Delsarte–Yudin and Cohn–Woo three-point bounds for 30 particles on the sphere S⁹ with the Gaussian core exp(−1.2r²)

N = 30 classical particles lie on the unit sphere in ℝ¹⁰, and r is the chord between two. The energy E sums exp(−1.2r²) over all 435 pairs, and E₀ is its minimum.

Bounds are rounded outwards (lower ones down, upper ones up). The percentages that pairs and triples leave or close come from the printed bounds, and shares of the slack are rounded so that they add up.

With t = x·y = 1 − r²/2, a pair has f(t) = exp(2.4t − 2.4). The zonal polynomials of S⁹ are P₁ = t, P₂ = (10t² − 1)/9, P₃ = (4t³ − t)/3, P₄ = (56t⁴ − 24t² + 1)/33, … By the addition theorem, each structure factor S_k = 1 + (1/15) Σ_pairs P_k(t) is a sum of squares. For h = Σ c_k P_k,
E = 450 c₀ − 15 h(1) + Σ_pairs (f − h) + 15 Σ_(k≥1) c_k S_k,
so E₀ ≥ 450 c₀ − 15 h(1) if h ≤ f and c₁, c₂, … ≥ 0.

Where should h touch f? The uniform moments are ⟨t^j⟩ = 0, 1/10, 0, 1/40, … If S₁ to S_m vanished, a particle's 29 partners would have Σ t^j = 30⟨t^j⟩ − 1 = −1, 2, −1, −1/4, … up to j = m. Rule m, the Gauss or Radau quadrature for these sums, puts w partners at each root t of a polynomial. As f's derivatives are nonnegative, its Hermite interpolant there is an h ≤ f. Each has c_k ≥ 0, and proves E₀ ≥ 15 Σ w f. The last column is the rule's own 1 + Σ w P_(m+1)(t), which no real configuration can make negative. All entries are calculated from the unrounded t and w.
m | polynomial | t (w) | f(t) | lower bound | S_(m+1)
1 | 29t + 1 | −1/29 (29) | 0.08351 | 36.32 | −2.2
2 | (t + 1)(28t − 1) | −1 (1.97), 1/28 (27.03) | 0.008230, 0.09884 | 40.32 | −1.3
3 | 19t² + 9t − 1 | −0.567 (5.6), 0.093 (23.4) | 0.02329, 0.1134 | 41.749 | 1.4
At m = 4, the rule has a root outside (−1, 1). Rule 3 has S₅ = 1.5, S₆ = 0.71, S₇ = 0.84, S₈ = 1.1, S₉ = 1.0, and nothing negative up to k = 16, so by duality those degrees add nothing.

For an explicit h of degree 3, round the nodes to −0.6, −0.6, 0.1, 0.1 (doubled where h is tangent). Calculated unrounded and shown to 5 decimals, f's divided differences are
order 0: 0.02149, 0.02149, 0.11533, 0.11533
order 1: 0.05158, 0.13405, 0.27678
order 2: 0.1178, 0.20391
order 3: 0.12301
h = 0.02149 + 0.05158(t + 0.6) + 0.1178(t + 0.6)² + 0.12301(t + 0.6)²(t − 0.1)
= 0.09042 + 0.22247t + 0.25311t² + 0.12301t³
= 0.11574 + 0.25322 P₁ + 0.2278 P₂ + 0.09226 P₃.
Here f − h = (t + 0.6)²(t − 0.1)² f⁽⁴⁾(ξ)/24 ≥ 0, h(1) = 0.689 and E₀ ≥ 41.74.

Could real particles follow rule 3? Call its shells A, B. The polynomials ℓ_a = Σ ℓ_ak P_k that are 1 on shell a and 0 on the others are 0.1409 − 1.5164 P₁, 0.8591 + 1.5164 P₁. Sums of their products would be uniform averages, so a pair in shell c, at t, would carry 30 Σ ℓ_ak ℓ_bk P_k(t)/n_k − ℓ_a(1)δ_bc − ℓ_b(1)δ_ac triangles with the other sides a and b, where n_k = 1, 10 counts harmonics. The table uses the unrounded t and ℓ.
ab on c | Gram determinant | count
AA on A | −0.327 | −0.562
AB on A | 0.409 | 5.163
BB on A | 0.652 | 18.235
AA on B | 0.409 | 1.236
AB on B | 0.652 | 4.365
BB on B | 0.976 | 18.033
The count is negative for AA on A. About one particle, each of its B partners would see others at azimuthal cosines −0.58 (×4.365), 0.085 (×18.033), so (from the unrounded values) their structure factors on S⁸ would start 0, 0, 0.22, 1.41, 1.48, 0.69.

For three distinct particles x, y, z let u = x·y, v = x·z, p = y·z − uv and q = (1 − u²)(1 − v²). The zonal polynomials of the azimuths about x become Q₀ = 1, Q₁ = p, Q₂ = (9p² − q)/8, Q₃ = (11p³ − 3pq)/8, Q₄ = (143p⁴ − 66p²q + 3q²)/80, Q₅ = (39p⁵ − 26p³q + 3pq²)/16, … Averaged over triples, M_k[i, j] = 28⟨u^i v^j Q_k⟩ + ⟨u^(i+j) (1 − u²)^k⟩ is positive semidefinite, by the same addition theorem, and the Gram determinant requires q ≥ p². A semidefinite program adds this up to total degree D, and interval arithmetic verifies its bound.
D | moments | nearest shells t (w) with w > 0.06, uncertified | lower bound | seconds
6 | 22 | −1 (0.1), −0.56 (5.3), −0.02 (4), 0.11 (19.6) | 41.790 | 0.1
8 | 40 | −0.64 (3.8), −0.16 (5.3), 0.11 (19.6), 0.43 (0.3) | 41.916 | 0.2
10 | 66 | −0.65 (3.7), −0.36 (0.3), −0.004 (17.1), 0.21 (7.8) | 41.9328 | 0.3
12 | 101 | −0.65 (3.9), 0 (18.4), 0.23 (6.8) | 41.9344 | 1.8
14 | 146 | −0.65 (3.9), 0 (18.4), 0.23 (6.8) | 41.9345 | 5.2
16 | 203 | −0.65 (3.9), 0 (18.4), 0.23 (6.8) | no gain | 15

The best of 1000 numerical descents has, numerically, 3 kinds of site (12 + 12 + 6), with t from −0.773 to 0.307. Its verified energy gives 41.9345 ≤ E₀ ≤ 42.0276. Random positions average 52.29, so the correlation energy (the amount that the upper bound saves) is 10.26. Pairs alone leave 2.7% of the correlation energy. Triples close 14.7% of that at D = 6, 59.9% at D = 8, 66.0% at D = 10, 66.5% at D = 12, 66.6% at D = 14 and 66.6% at D = 16, leaving 0.91%.

At D = 8 the gain over pairs (uncertified) falls to 65% without M₀, 20% without M₁ and 49% without M₂. It stays above 95% without any one of q ≥ p², M₃ and M₄. At D = 14, S₁ to S₅ are 0, 0, 0, 1.6, 1.2 in the relaxed optimum (where 0 means under 10⁻⁴) and 0, 0.0012, 0.0021, 1.8, 1.0 in the trial. On the trial, the certificate's slack comes from penalized triangles (59%), M₃ (23%), pairs off the contacts (7%) and smaller terms (11%).